Can H₁₀⁹⁺ as a twisted pentagonal prism hold together at any size?

Nuclei 1–5 (charge 1) are at height z = 0.4a, 0.85a from the z axis, at azimuths 9°, 81°, …, 297°; nuclei 6–10 (charge 1) are at height z = −0.4a, 0.85a from the z axis, at azimuths −9°, 63°, …, 279°. They are held fixed. An electron in ℝ³, at distances r₁, …, r₁₀ from them, has H = −½Δ − 1/r₁ − … − 1/r₁₀ in atomic units. Does its ground energy E(a), plus the nuclear repulsion, ever fall below hydrogen's −0.5? If the charges are multiplied by t, below which t* does some size fall under the scaled atom's −0.5t²?

Bounds are rounded outwards (lower ones down, upper ones up), with coefficients of −1/a² rounded up and sizes after "up to" rounded down. The gap comes from the printed bounds.

The point group D₅ makes all 10 sites equivalent. The repulsion is u/a with u = 5/0.843 + 10/0.999 + 5/1.11 + 5/1.44 + 10/1.62 + 5/1.71 + 5/1.86, which with exact distances is between 35.6 and 35.7. So H₁₀⁹⁺ can be bound only where B = a(−0.5 − E) exceeds u.

Large a. For any vector field F, ‖∇ψ + Fψ‖² ≥ 0 shows that E is above the least value of W = potential + ½div F − ½F². Take F radial, of size Z(1 − r²/(0.42a)²), within 0.42a of each nucleus Z, and zero elsewhere. There the other charges Z′, at distances xa, attract by at most Φ/a + Gr/a², with Φ = Σ Z′/x and G = Σ Z′/(x(x − 0.42)). So W ≥ −Z²/2 − Φ/a − Gr/a² + (Z²r²/2 − 2Zr)/(0.42a)². Minimizing over r leaves −Z²/2 − Φ/a − (2 + 0.1764G/Z)²/(0.3528a²). Outside, W is harmonic, and it jumps up on leaving a sphere, so it is no lower. With exact distances and Φ and G rounded up, E is above this:
site 1: Φ = 1/0.843 + 2/0.999 + 1/1.11 + 1/1.44 + 2/1.62 + 1/1.71 + 1/1.86 ≈ 7.14 and G = 1/(0.843×0.423) + 2/(0.999×0.579) + 1/(1.11×0.692) + 1/(1.44×1.02) + 2/(1.62×1.20) + 1/(1.71×1.29) + 1/(1.86×1.44) ≈ 10.1, giving −0.5 − 7.14/a − 40.6/a².

Small a. E rises with a (Lieb–Simon) from the united atom's −50, so B ≤ u up to a = 35.6/49.5 ≥ 0.71. Birman–Schwinger floors carry that on. They keep one shell of Sturmians a site, and overstate the attraction by giving all later shells the next one's strength, 1/2:
E(0.71) ≥ −16.4 covers a ≤ 35.6/15.9, so up to 2.2.
From 2.2 on, the large-a formula gives B ≤ 25.6 ≤ 35.6. So no size of this H₁₀⁹⁺ is bound. It takes one step with one shell (8 ms) and one step with 2 shells (10 ms).

Charges times t, at size a/t, have t² times the energy and t³ times the repulsion, so t* = sup B/u. (Below it the cluster beats one atom and bare nuclei, though it may still break up in other ways.) The floors below use 14 shells, or where starred Neumann bracketing with a sphere around each nucleus. Between rows E rises, and a²E lies above its chord, being a minimum of functions linear in a. That gives a ceiling on B throughout the stretch from the row before. The last column, from Gaussians, is uncertified.
a | E ≥ | B ≤ | B ≤, throughout | B ≈
0.6 | −12.91 | 7.45 | 7.75 | 7.44
1.2 | −7.407 | 8.29 | 8.29 | 8.29
1.8 | −5.227 | 8.51 | 8.51 | 8.50
2.4 | −4.051 | 8.53 | 8.54 | 8.52
3 | −3.315 | 8.45 | 8.53 | 8.44
3.6 | −2.813 | 8.33 | 8.45 | 8.31
4.8 | −2.175 | 8.04 | 8.33 | 8.00
6 | −1.802 | 7.82 | 8.04 | 7.69
7.2 | −1.583 | 7.80 | 7.84 | 7.44
9.6 | −1.388 | 8.53 | 8.53 | 7.22
12 | −1.321 | 9.86 | 9.86 | 7.17
14.4 | −1.185* | 9.87 | 9.92 | 7.15
18 | −1.022* | 9.40 | 9.87 | 7.14
Beyond 18, the large-a formula gives B ≤ 9.4. At a = 2.4 a Sturmian trial function has E ≤ −4.046, so B reaches 8.51. The ceiling 9.92 comes from 12 ≤ a ≤ 14.4, where B is really about 7.15, so most of the slack there is in the floors. So 8.51/35.7 ≤ t* ≤ 9.92/35.6, or t* is in [0.238, 0.279], a gap of 17% of the lower end.